A Landau-level droplet of six spin-polarized fermions at L = 23 with dipolar repulsion: bounds from smaller clusters

Six spin-polarized fermions in the plane are restricted to one Landau level, with orbitals of angular momentum 0, 1, 2, … and total angular momentum L = 23, which leaves 20 states. A pair of relative angular momentum m (odd) has the energy V_m = 2(2m − 3)!!/(2m)!!, which is 1/r³ in the lowest level, scaled. Bound the least interaction energy E.

Bounds are rounded outwards (lower ones down, upper ones up), the certificate's constant down, and the first term of each S(x) up. Gaps come from the printed numbers.

The energy is Σ V_m n_m, where n_m ≥ 0 is the mean number of pairs with that m, so conditions on the n_m bound it from below. The m of the 15 pairs sum to 6/2 times the part of L that isn't in the centre of mass, so Σ m n_m ≤ 6·23/2 = 69, a mean m ≤ 23/5. The optimum, on the convex hull of V_m, is n₃ = 3 and n₅ = 12, with V₃ = 1/8 and V₅ = 7/128, so E ≥ 3·(1/8) + 12·(7/128) → 1.03.

The guiding-centre structure factor at wave number √x is a mean square. Averaged over directions, that says S(x) = 3 exp(x/2) + Σ n_m L_m(x) ≥ 0, with Laguerre's L_m. With the first term rounded up, that optimum has S(0.7) ≈ 4.26 + 3·(−0.422) + 12·(−0.573) ≈ −3.9. Imposing it at 19 points up to x = 5 gives 2.65, at n₁ ≈ 1.37, n₃ ≈ 9.64, n₉ ≈ 2.61 and n₁₁ ≈ 1.39 (rounded afterwards). The rounded certificate is V_m ≥ 0.971 − 0.1118 m + 0.7039 L_m(0.8) + 0.2114 L_m(1) for m = 1, 3, …, 23, so E ≥ 15·0.971 − 0.1118·69 − 0.7039·4.48 − 0.2114·4.95 ≥ 2.65.

Clusters give another bound. Let e_k(M) be the least energy of k particles with angular momentum M. Any k of the six have the same energy per pair as the whole, and a mean internal M ≤ 23(k − 1)/5, so the lower convex hull of e_k over all M ≤ 23 bounds that energy. Only M near the mean are listed, but the hull also takes in the others, bounded by diagonalization or by the hull for k − 1.
k = 3, mean M ≤ 46/5: for M = 5 to 14, e₃ ≥ 1.7856, 0.8276, 0.8276, 0.8276, 0.252, 0.252, 0.2473, 0.1508, 0.1508, 0.1508. The hull rests on M = 9 and 12, so E ≥ (15/3)·[(14/15)·0.252 + (1/15)·0.1508] ≥ 1.22.
k = 4, mean M ≤ 69/5: for M = 9 to 18, e₄ ≥ 2.7323, 1.9465, 1.9465, 1.6846, 1.6846, 0.914, 0.914, 0.914, 0.914, 0.4062. The hull rests on M = 10 and 14, so E ≥ (15/6)·[(1/20)·1.9465 + (19/20)·0.914] ≥ 2.41.
k = 5, mean M ≤ 92/5: for M = 14 to 23, e₅ ≥ 3.9206, 3.3523, 3.3523, 3.1287, 2.5174, 2.5174, 1.9835, 1.9835, 1.6426, 1.6426. The hull rests on M = 18 and 20, so E ≥ (15/10)·[(4/5)·2.5174 + (1/5)·1.9835] ≥ 3.61.

From above, the best single configuration, in the orbitals 1, 2, 3, 4, 5, 8, has n₁, n₃, …, n₁₅ ≈ 4.44, 3.52, 2.99, 2.08, 1.16, 0.50, 0.31, 0 and, from all its unrounded n_m, E ≤ 5.15. Diagonalization gives 3.89, 3.73, 3.37, 1.79, 0.87, 0.69, 0.45, 0.19 and E ≤ 4.64.
bound | largest matrix | E ≥ | gap/4.64 | time
pairs | 1 | 1.03 | 78% | –
pairs and S(x) | 1 | 2.65 | 43% | 3 ms
k = 3 | 16 | 1.22 | 74% | 10 ms
k = 4 | 34 | 2.41 | 48% | 10 ms
k = 5 | 57 | 3.61 | 22% | 20 ms

For L = 20 to 25, the best of these methods, rerun at each L, put E in [4.61, 5.34], [4.27, 4.96], [3.94, 4.96], [3.61, 4.64], [3.29, 4.26], [2.97, 3.62].